A two-electron CdSe quantum dot in a magnetic field

Two electrons move in a continuous plane with ħω₀ = 5 meV of parabolic confinement and a perpendicular field of 20 T. CdSe is modelled by one band with m* = 0.13, dielectric constant 9.5 and |g*| = 0.7, taking 1 hartree = 27211.4 meV and μ_B = 0.057884 meV/T as exact. Is the ground state a singlet or a triplet?

Bounds on ε, on energies and on the fields at which levels change order are rounded outwards (lower ones down, upper ones up). Percentages come from the printed bounds.

In meV, ½ħω_c = 0.057884 × 20/0.13 = 8.90523, ħω = √(5² + 8.90523²) = 10.2129, and the effective hartree is 27211.4 × 0.13/9.5² = 39.1965. So the relative motion is p² + r²/4 + λ/r with λ = √(39.1965/10.2129) = 1.95907. If λ/r raises its lowest level of angular momentum m by ε, the energy is 10.2129(2 + m + ε) − 8.90523m, less 0.7 × 0.057884 × 20 = 0.81038 for the triplets of odd m. Only m ≥ 0 can win.

In the free state, Bazley gives ε ≥ min(λ/⟨r⟩, 2), and first order ε ≤ λ⟨r⟩/(2m + 1). The tangent 1/r ≥ 3/2a − r²/2a³ leaves an oscillator.
m | ⟨r⟩ | Bazley | a | tangent | first order
0 | √(π/2) | 1.563 | 1.8 | 1.6326 + 1(√0.3282 − 1), so 1.205 | 2.456
1 | (3/2)√(π/2) | 1.042 | 2.2 | 1.3357 + 2(√0.6320 − 1), so 0.925 | 1.228
2 | (15/8)√(π/2) | 0.833 | 2.6 | 1.1302 + 3(√0.7771 − 1), so 0.774 | 0.921
3 | (35/16)√(π/2) | 0.714 | 2.9 | 1.0133 + 4(√0.8393 − 1), so 0.677 | 0.768
4 | (315/128)√(π/2) | 0.635 | 3.3 | 0.8905 + 5(√0.8910 − 1), so 0.610 | 0.672

Now let f be that state times n powers of r. Rayleigh–Ritz gives upper bounds, and the inner projection λ/r ≥ λ|g⟩⟨g|r|g⟩⁻¹⟨g|, on the functions g = (free Hamiltonian − energy)f, gives lower ones.
m | at λ = 0 | simple bounds | n = 8
0 | 20.426 | [36.388, 45.509] | [37.72687, 37.72688]
1 | 20.923 | [31.564, 33.465] | [32.36444, 32.36445]
2 | 23.041 | [31.548, 32.448] | [32.04092, 32.04093]
3 | 23.538 | [30.830, 31.382] | [31.16825, 31.16826]
4 | 25.656 | [32.141, 32.520] | [32.38848, 32.38849]
The tangent at a = 3.5 puts m = 5 above 31.861 even with the Zeeman term, and rises by about 0.83 for each further m. So the ground state is the m = 3 triplet, with the m = 2 singlet 0.87266 to 0.87268 meV higher. The simple bounds already decide among the listed m.

The first five m have these energies at other fields, where a higher m may lie lower.
B (T) | ħω | λ | m = 0 | m = 1 | m = 2 | m = 3 | m = 4
0 | √(25 + 0²) = 5.000 | 2.800 | [21.025, 21.026] | [22.742, 22.743] | [26.188, 26.189] | [30.280, 30.281] | [34.674, 34.675]
5 | √(25 + 2.226²) = 5.473 | 2.676 | [22.625, 22.626] | [22.129, 22.130] | [23.931, 23.932] | [26.018, 26.019] | [28.830, 28.831]
10 | √(25 + 4.453²) = 6.695 | 2.420 | [26.660, 26.661] | [24.319, 24.320] | [25.092, 25.093] | [25.853, 25.854] | [27.788, 27.789]
30 | √(25 + 13.36²) = 14.26 | 1.658 | [49.810, 49.811] | [41.910, 41.911] | [41.040, 41.041] | [39.078, 39.079] | [40.124, 40.125]
40 | √(25 + 17.81²) = 18.50 | 1.456 | [61.964, 61.965] | [51.800, 51.801] | [50.618, 50.619] | [47.780, 47.781] | [48.854, 48.855]
60 | √(25 + 26.72²) = 27.18 | 1.201 | [85.875, 85.876] | [71.682, 71.683] | [70.211, 70.212] | [65.892, 65.893] | [67.273, 67.274]

These selected pairs of levels provably change order:
m | n | between (T) | width/upper end | time
0 and 1 | 2 | 3.20 and 5.47 | 41% | 0.46 s
0 and 1 | 3 | 3.7931 and 3.7946 | 0.040% | 0.28 s
0 and 1 | 4 | 3.79373 and 3.79376 | 0.00079% | 0.26 s
1 and 3 | 8 | 14.82364 and 14.82365 | 6.7×10⁻⁵% | 0.28 s
1 and 2 | 8 | 16.16700 and 16.16701 | 6.2×10⁻⁵% | 0.29 s